Rydberg blockade on a triangulated polyhedron with 18 vertices, at detuning Δ = 4

Among 18 atoms, the blockaded pairs are the path 1–2–…–18, 1–6, 1–7, 1–17, 2–5, 2–6, 2–17, 2–18, 3–5, 3–18, 4–12, 4–18, 5–11, 5–12, 6–10, 6–11, 7–10, 7–15, 7–17, 8–10, 8–15, 9–14, 9–15, 10–14, 11–13, 11–14, 12–16, 12–18, 13–16, 14–16, 15–17, 16–18. No such pair may be doubly excited. In units of half the Rabi frequency, H = −Σ σˣᵢ − Δk on the allowed configurations, where k counts excited atoms and Δ = 4. Bound the lowest energy E₀.

Bounds, including those on Hψ/ψ, ⟨k⟩ and the cliques' levels, are rounded outwards (lower ones down, upper ones up). Widths come from the printed bounds.

Keeping the blockade only inside the cliques {1,2,6}, {3,4,18}, {5,11,12}, {7,15,17}, {8,9,10}, {13,14,16} enlarges the space, which can only lower the energy. Each clique is then a superatom whose drive grows as √size, with lowest level −(4 + √(16 + 4×3))/2 > −4.646, so E₀ ≥ −6×4.646 = −27.876.

Off-diagonal elements are ≤ 0, so E₀ ≥ min Hψ/ψ for any ψ > 0 (Barta). The N(k) configurations with k excitations leave at most F(k) atoms free to be excited. Take ψ = 1.54ᵏ. Then Hψ/ψ (last column) is lowest for an excited set that leaves the most free:
k | N | such a set | its free atoms | F | −k/1.54 − 4k − 1.54F ≥
0 | 1 | {} | {1…18} | 18 | −27.72
1 | 18 | {1} | {3,4,5,8…16,18} | 13 | −24.67
2 | 105 | {1,3} | {8…16} | 9 | −23.16
3 | 232 | {1,5,18} | {8,9,10,13,14,15} | 6 | −23.19
4 | 180 | {1,5,13,18} | {8,9,10,15} | 4 | −24.76
5 | 40 | {1,5,10,13,15} | {18} | 1 | −24.79
6 | 3 | {1,5,10,13,15,18} | {} | 0 | −27.9
So this ψ gives E₀ ≥ −27.90. From above, ψ = 8.6ᵏ weights the rows by N×73.96ᵏ, mostly k = 5 (15.1%) and k = 6 (83.9%). The unrounded weights give ⟨k⟩ ≥ 5.829, so E₀ ≤ −(4 + 2/8.6)⟨k⟩ ≤ −24.67.

Now let ψ be any function of k. Barta gives E₀ ≥ −25.83 if every ratio r(k) = ψ(k+1)/ψ(k) has F(k)r(k) ≤ 25.83 − 4k − k/r(k−1). Rounding each down:
  r(0) = 25.83/18 → 1.435
  r(1) = (25.83 − 4 − 1/1.435)/13 → 1.625
  r(2) = (25.83 − 8 − 2/1.625)/9 → 1.844
  r(3) = (25.83 − 12 − 3/1.844)/6 → 2.033
  r(4) = (25.83 − 16 − 4/2.033)/4 → 1.965
  r(5) = (25.83 − 20 − 5/1.965)/1 → 3.285
and finally 25.83 − 24 − 6/3.285 ≈ 0.0035 ≥ 0. This is a tridiagonal eigenproblem with squared off-diagonals (k+1)F(k) = 18, 26, 27, 24, 20, 6. Rayleigh's upper bound replaces F(k) by its mean (k+1)N(k+1)/N(k), giving 18, 2²×105/18 ≈ 23.3, 3²×232/105 ≈ 19.9, 4²×180/232 ≈ 12.4, 5²×40/180 ≈ 5.56, 6²×3/40 ≈ 2.70.

Barta's and Rayleigh's bounds, each optimized separately, with parameters counted after symmetry and widths relative to the 1.4192 that driving provably gains below −24:
  ψ(k), from the two tridiagonal eigenvalues (6 parameters): [−25.8276, −24.6832], 81%
  a factor per excited atom (5 parameters): [−27.8746, −25.4190], 173%
  × a function of k (10 parameters): [−25.8276, −25.4190], 29%
  × a factor per free atom (15 parameters): [−25.4692, −25.4192], 3.5%
  × second-neighbour pair factors (27 parameters): [−25.4373, −25.4192], 1.3%
  eigenvector (all 579 configurations): [−25.4193, −25.4192]

Eigenvectors also give E₀ ≥ −24.0038 at Δ = 3.75 and −26.8434 at 4.25. By concavity in Δ, the ground state's ⟨k⟩ lies between 4(25.4192 − 24.0038) = 5.6616 and 4(26.8434 − 25.4192) = 5.6968. So a measurement finds one of the 3 maximum independent sets with probability ≥ ⟨k⟩ − 5 ≥ 0.6616 (numerically 0.72).